Ising model on the centred rectangular lattice, with J₁, J₂, J₄ and J₆

The infinite centred rectangular lattice consists of the integer points (x, y) with x + y even, with metric R² = x² + 2y². Each site has a spin σ = ±1, and H = Σ J σᵢσⱼ, counting each pair once, with couplings labelled by symmetry class.

class | R² | example | pairs per site
1 | 3 | (0,0) to (1,1) | 2
2 | 4 | (0,0) to (2,0) | 1
4 | 11 | (0,0) to (3,1) | 2
6 | 16 | (0,0) to (4,0) | 1

Bound the ground-state energy per site, E₀, for (J₁, J₂, J₄, J₆) = (−4, 1, 4, −4), (3, 2, −2, 3), (2, 1, −2, −1), (−4, 1, 2, 2) and (−12, 13, 4, −9).

With spatial averages C = ⟨σᵢσⱼ⟩, the energy per site is E = 2J₁C₁ + J₂C₂ + 2J₄C₄ + J₆C₆. An inequality that holds in every state of a small cluster can be averaged over all the cluster's symmetry images. That makes it a linear constraint on these moments in any configuration, periodic or not. Below, a, b, c, … are the values on a cluster's sites, in order, and brackets give the classes of their pairs. Each step adds a constraint that the last optimum violates, and minimizes E again. The steps were picked from a wider search, with the final certificate known.

For (−4, 1, 4, −4), E = −8C₁ + C₂ + 8C₄ − 4C₆. Term by term, E ≥ −21 at the moments (C₁, C₂, C₄, C₆) = (1, −1, −1, 1).
On the triangle a (0,0), b (4,0), c (1,1) [ac in class 1; bc in 4; ab in 6], ⟨(b+c−a)²⟩ = 3 − 2C₁ + 2C₄ − 2C₆ ≥ 1, as the sum is odd, so L₁ = 1 − C₁ + C₄ − C₆ ≥ 0. It was −2 at the last optimum; now linear programming gives E ≥ −13 at (1, −1, −1, −1).
On the straight row a (−2,0), b (0,0), c (2,0) [ab, bc in 2; ac in 6], (a+b+c)² ≥ 1 gives L₂ = 1 + 2C₂ + C₆ ≥ 0. It was −2; now E ≥ −12 at (1, 0, −1, −1).
On (−2,0), (0,0), (1,1) [bc in 1; ab in 2; ac in 4], (a−b+c)² ≥ 1 gives L₃ = 1 − C₁ − C₂ + C₄ ≥ 0. It was −1; now E ≥ −29/3 at (1, −1/3, −1/3, −1/3).
The certificate is E + 29/3 = (17/3)L₁ + (5/3)L₂ + (7/3)L₃, in which no term is negative. From above, a search of periodic cells suggests σ = −1 only where x ≡ 0, 1, 2 mod 6 (6-site cell). Per cell 4 of 12, 4 of 6, 12 of 12 and 4 of 6 pairs are antiparallel, and the moments are (1/3, −1/3, −1, −1/3), so E₀ = −29/3.
Relative to the ordering energy (a uniformly random configuration’s energy minus this one’s), 29/3, the gap went 117%, 34%, 24%, 0, and dropping one constraint reopens it to 117% (L₁), 34% (L₂) or 24% (L₃). The simpler choice of σ = −1 only where x − y ≡ 0 mod 4 (2-site cell) has moments (0, −1, 0, 1), so the certificate's nonzero term is L₃ = 2, and it lies (7/3)·2 = 14/3 above the lower bound.

For (3, 2, −2, 3), E = 6C₁ + 2C₂ − 4C₄ + 3C₆. With L₁ to L₃, E ≥ −13 at (−1, 0, 1, −1).
On (0,0), (2,0), (1,1) [ac, bc in 1; ab in 2], (a+b+c)² ≥ 1 gives L₄ = 1 + 2C₁ + C₂ ≥ 0. It was −1; now E ≥ −11 at (−1, 1, 1, −1).
On the sites of L₃, (b+c−a)² ≥ 1 gives L₅ = 1 + C₁ − C₂ − C₄ ≥ 0. It was −2; now E ≥ −8 at (−1/2, 0, 1/2, −1).
The certificate is E + 8 = (5/2)L₂ + L₄ + 4L₅ + (1/2)(1 + C₆). Take σ = −1 only where 3x − y ≡ 0, 2 mod 8 (4-site cell). Per cell 6 of 8, 2 of 4, 2 of 8 and 4 of 4 pairs are antiparallel, which matches the optimum, so E₀ = −8.
Relative to the ordering energy, 8, the gap went 63%, 38%, 0, and dropping one constraint reopens it to 21% (L₂), 13% (L₄) or 38% (L₅). For general couplings the multipliers are (J₂ − J₁ − 3J₄)/2 on L₂, J₁ + J₄ on L₄, −2J₄ on L₅ and (J₁ − J₂ + 3J₄ + 2J₆)/2 on (1 + C₆). Varying J₂ alone, the proof holds for −3 ≤ J₂ ≤ 3. Above 3 the structure is beaten by σ = +1 only where x ≡ 0 mod 3 (3-site cell), with moments (−1/3, −1/3, 1, −1/3).

For (2, 1, −2, −1), E = 4C₁ + C₂ − 4C₄ − C₆. With L₁ to L₅, E ≥ −20/3 at (−1/3, −1/3, 1, 1).
On the sites of L₁, (a−b+c)² ≥ 1 gives L₆ = 1 + C₁ − C₄ − C₆ ≥ 0. It was −4/3; now E ≥ −16/3 at (−1/3, −1/3, 1, −1/3).
The certificate is E + 16/3 = (4/3)L₄ + (1/3)L₅ + L₆ + (8/3)(1 − C₄). Take σ = +1 only where x ≡ 0 mod 3 (3-site cell). Per cell 4 of 6, 2 of 3, 0 of 6 and 2 of 3 pairs are antiparallel, which matches the optimum, so E₀ = −16/3.
Relative to the ordering energy, 16/3, the gap went 25%, 0, and dropping one constraint reopens it to 13% (L₅) or 25% (L₆). Dropping just L₄ costs nothing. As C₂ = −1/3 + (1/3)L₄ − (2/3)L₅ + (2/3)(1 − C₄), any configuration within ε of E₀ has −1/3 − 2ε ≤ C₂ ≤ −1/3 + (1/4)ε.

For (−4, 1, 2, 2), E = −8C₁ + C₂ + 4C₄ + 2C₆. With L₁ to L₆, E ≥ −31/3 at (1, −1/3, −1/3, −1/3).
On the sites of L₄, (a+b−c)² ≥ 1 gives L₇ = 1 − 2C₁ + C₂ ≥ 0. It was −4/3; now E ≥ −8 at (1/2, 0, −1/2, −1).
The certificate is E + 8 = (3/2)L₂ + 4L₃ + 2L₇ + (1/2)(1 + C₆). Take σ = −1 only where x − y ≡ 0, 2 mod 8 (4-site cell). Per cell 2 of 8, 2 of 4, 6 of 8 and 4 of 4 pairs are antiparallel, which matches the optimum, so E₀ = −8.
Relative to the ordering energy, 8, the gap went 29%, 0, and dropping one constraint reopens it to 13% (L₂), 63% (L₃) or 29% (L₇). For general couplings the multipliers are (J₁ + J₂ + 3J₄)/2 on L₂, 2J₄ on L₃, −J₁ − J₄ on L₇ and (2J₆ − J₁ − J₂ − 3J₄)/2 on (1 + C₆). Varying J₆ alone, the proof holds for J₆ ≥ 3/2. Below 3/2 the structure is beaten by σ = −1 only where x ≡ 0, 1, 2 mod 6 (6-site cell), with moments (1/3, −1/3, −1, −1/3).

For (−12, 13, 4, −9), E = −24C₁ + 13C₂ + 8C₄ − 9C₆. With L₁ to L₇, E ≥ −22 at (0, −1, 0, 1).
The certificate is E + 22 = 8L₁ + 8L₇ + 5(1 + C₂) + (1 − C₆). Take σ = −1 only where x − y ≡ 0 mod 4 (2-site cell). Per cell 2 of 4, 2 of 2, 2 of 4 and 0 of 2 pairs are antiparallel, which matches the optimum, so E₀ = −22.
Relative to the ordering energy, 22, dropping one constraint reopens the gap to 36% (L₁) or 73% (L₇). The simpler choice of σ = +1 everywhere has moments (1, 1, 1, 1), so the certificate's nonzero term is 1 + C₂ = 2, and it lies 5·2 = 10 above the lower bound.

The searches whose results were kept took under 0.01 s, with candidate clusters and inequalities already listed.